An infinite checkered ladder of SnSi, with a cell of 9.7 bohr and model ions

The chain runs along x with period a = 9.7 bohr, and each cell holds Sn at (0, 2.45, 0), (1/2, −2.45, 0) and Si at (0, −2.45, 0), (1/2, 2.45, 0), given as (x/a, y, z) with y and z in bohr. The atoms are clamped model ions, with Z = 4, r_c = 1.1 for Sn, and Z = 4, r_c = 1 for Si. They repel as point charges, and attract an electron by −Z[erf(2r/r_c + 2) + erf(2r/r_c − 2)]/2r. Electrons, N = 16 per cell, move in all of three-dimensional space with kinetic energy p²/2 and repulsion 1/r (atomic units). Bound the ground-state energy per cell, e, in the limit of long periodic supercells. Then do the same for a second geometry (alternating linear chain), with N = 8. That chain runs along x with period a = 9.2 bohr, and each cell holds Sn at (0, 0, 0) and Si at (1/2, 0, 0), given as (x/a, y, z) with y and z in bohr.

Bounds are rounded outwards (lower ones down, upper ones up). Gaps, percentages and bounds on energy differences come from the printed numbers.

From below. Replace the repulsion by erf(r/s)/r with s = 2, which is smaller and has a positive Fourier transform. Its energy then lies above its tangent at any reference charge (Onsager). Neutralize each ion by Gaussian clouds ∝ exp(−r²/w²), with the charges Sn 4 (w = 2.2); Si 4 (w = 2). The electrons become independent, and a cloud of charge q adds q erf(r/√(w² + s²))/r to its ion's potential, which makes it short-ranged:

r | 0.6 | 1 | 2 | 4 | 6
Sn | 0.84 | −0.13 | −0.66 | −0.057 | −0.0029
Si | 0.71 | −0.47 | −0.63 | −0.046 | −0.0018

The constants per cell are −N/(s√π) = −4.514 for the electrons' self-energy, −10.093 for the clouds', and 1.144 from the leftover repulsions Σqq′ erfc(d/√(w² + w′² + s²))/d between sites at distance d. They come from these pairs, at unrounded d:

pair | d | number per cell | energy
Sn–Si | 4.850 | 4 | 0.734
Sn–Si | 4.900 | 2 | 0.347
Sn–Sn | 6.894 | 2 | 0.039
Si–Si | 6.894 | 2 | 0.023
others | – | – | 0.001

Neumann walls can only lower the levels, so cut space at a centred tube of cross-section 17 × 12. Outside it the potential exceeds −0.0094, so nothing there lies below the Fermi level, −0.0763. Each screened ion's potential is negative from the walls on, so adding its mirror images lowers the potential inside and makes it periodic. Those bands are certified with 3966 cosine and plane waves, where a Schur complement for the others costs 0.0030, and on 15 k-points, where concavity in k costs 0.0037. With both allowances they sum to at least −4.166, and the occupied ones, with all but the farthest waves' part of that complement, are:

band | parity | near k = 0 | sampled range | electrons | energy
1 | even in z | −0.495 | −0.495 to −0.446 | 2 | −0.957
2 | even in z | −0.394 | −0.446 to −0.394 | 2 | −0.816
3 | even in z | −0.301 | −0.355 to −0.301 | 2 | −0.673
4 | even in z | −0.263 | −0.330 to −0.239 | 2 | −0.553
5 | even in z | −0.197 | −0.219 to −0.137 | 2 | −0.359
6 | even in z | −0.184 | −0.184 to −0.128 | 2 | −0.318
7 | even in z | −0.158 | −0.158 to −0.024 | 1.07 | −0.126
8 | odd in z | −0.157 | −0.157 to −0.106 | 2 | −0.280
9 | odd in z | −0.076 | −0.106 to −0.064 | 0.93 | −0.080
The energies total −4.162. Concavity, the farthest waves and rounding take off another 0.004.

From above. Take Bloch orbitals that vanish on the walls (3446 waves, periodic parts frozen around each of 5 k-points). Confining the electric field to the tube can only raise its energy (Thomson), which bounds the electrostatics by an Ewald sum over mirror images, whose cores only repel. The freezing damps exchange at separation r by no more than a factor 1 − (r/26)², and what lies beyond is negative and dropped.

trial state | kinetic | ions and Hartree ≤ | exchange ≤ | e ≤ | time
unpolarized | 4.803 | −15.193 | −3.582 | −13.97 | 3 s

The lower bound depends on the clouds as follows, each with its own s. The sums list the three constants in the order above, and gaps are relative to the trial state's exchange energy.

clouds | s | constants + bands | e ≥ | gap to −13.97, over 3.582 | time
points (w = 0) | 2.7 | −3.343 − 13.373 + 0.216 − 2.834 | −19.34 | 150% | 6 s
Sn 4 (w = 2.2); Si 4 (w = 2) | 2 | −4.514 − 10.093 + 1.144 − 4.166 | −17.63 | 102% | 6 s

At fixed clouds, s trades two losses, measured here in the best trial state: the dropped repulsion erfc(r/s)/r, mirror images included, and the energy of the density's fluctuations about its mean.

s | dropped repulsion | fluctuations | constants + bands | e ≥
0.9 | 0.320 | 6.72 | −10.030 − 11.657 + 0.544 − 0.796 | −21.94
1.4 | 0.796 | 3.44 | −6.448 − 11.012 + 0.744 − 1.764 | −18.48
2 | 1.66 | 1.87 | −4.514 − 10.093 + 1.144 − 4.166 | −17.63
2.5 | 2.59 | 1.25 | −3.611 − 9.306 + 1.625 − 6.804 | −18.10
3 | 3.67 | 0.883 | −3.009 − 8.556 + 2.241 − 9.754 | −19.08

The walls can also be moved in. The spreads are the electrons' uncertified rms y and z.

tube | potential outside ≥ | e ≥ (Neumann) | spread | e ≤ (Dirichlet) | spread
12 × 7 | −0.41 | −20.16 | some at the floor | −13.17 | 2.75, 1.27
15 × 10 | −0.048 | −17.68 | 2.77, 1.58 | −13.89 | 2.85, 1.50
17 × 12 | −0.0094 | −17.63 | 2.74, 1.54 | −13.97 | 2.87, 1.56

So −17.63 ≤ e ≤ −13.97, a gap of 0.229 per electron. Per cell it is 102% of the trial exchange energy and 26% of the upper bound's size. Narrowing the tube to 12 × 7 costs 2.53 below and 0.80 above, and there the proved floor outside, which is not sharp, limits the Fermi level. At s = 2 the two losses make up 45.4% and 51.1% of the gap, and the band sum's allowances 0.2%, which leaves 3.3% for the rest.

The second chain. With s = 2.1 and the clouds Sn 2.2 (w = 2.2) + 1.8 (w = 2.4); Si 4 (w = 2), the pair terms include 0.546 from 2 Sn–Si at 4.600 and 0.001 from 1 Sn–Sn at 9.200. In a tube of 12 × 12, the floor outside is −0.0066 and the bands fill to −0.120:

band | parity | near k = 0 | sampled range | electrons | energy
1 | even in y, even in z | −0.480 | −0.480 to −0.441 | 2 | −0.928
2 | even in y, even in z | −0.277 | −0.401 to −0.277 | 2 | −0.688
3 | even in y, even in z | −0.216 | −0.216 to 0.006 | 1 | −0.178
4 | odd in y, even in z | −0.147 | −0.147 to −0.098 | 1.5 | −0.205
5 | even in y, odd in z | −0.147 | −0.147 to −0.098 | 1.5 | −0.205
The energies total −2.204. Concavity, the farthest waves and rounding take off another 0.002.

trial state | kinetic | ions and Hartree ≤ | exchange ≤ | e ≤ | time
unpolarized | 2.331 | −7.530 | −1.726 | −6.92 | 3 s

clouds | s | constants + bands | e ≥ | gap to −6.92, over 1.726 | time
points (w = 0) | 2.9 | −1.556 − 6.226 + 0.173 − 1.906 | −9.52 | 151% | 4 s
Sn 4 (w = 2.3); Si 4 (w = 2) | 2.1 | −2.149 − 4.894 + 0.550 − 2.217 | −8.71 | 104% | 3 s
Sn 2.2 (w = 2.2) + 1.8 (w = 2.4); Si 4 (w = 2) | 2.1 | −2.149 − 4.901 + 0.547 − 2.206 | −8.71 | 104% | 3 s

s | dropped repulsion | fluctuations | constants + bands | e ≥
0.95 | 0.164 | 3.16 | −4.751 − 5.701 + 0.287 − 0.474 | −10.64
1.5 | 0.413 | 1.58 | −3.009 − 5.349 + 0.384 − 1.066 | −9.04
2.1 | 0.803 | 0.888 | −2.149 − 4.901 + 0.547 − 2.206 | −8.71
2.6 | 1.20 | 0.603 | −1.736 − 4.523 + 0.728 − 3.361 | −8.90
3.2 | 1.72 | 0.407 | −1.410 − 4.096 + 0.990 − 4.833 | −9.35

tube | potential outside ≥ | e ≥ (Neumann) | spread | e ≤ (Dirichlet) | spread
7 × 7 | −0.23 | −9.19 | some at the floor | −6.32 | 1.28, 1.28
10 × 10 | −0.031 | −8.75 | 1.57, 1.57 | −6.86 | 1.48, 1.56
12 × 12 | −0.0066 | −8.71 | 1.55, 1.55 | −6.92 | 1.63, 1.54

So −8.71 ≤ e ≤ −6.92, a gap of 0.224 per electron. Per formula unit (2 in the first cell and 1 in the second), the second energy minus the first lies between −1.73 and 1.90, though the upper bounds alone differ by 0.07.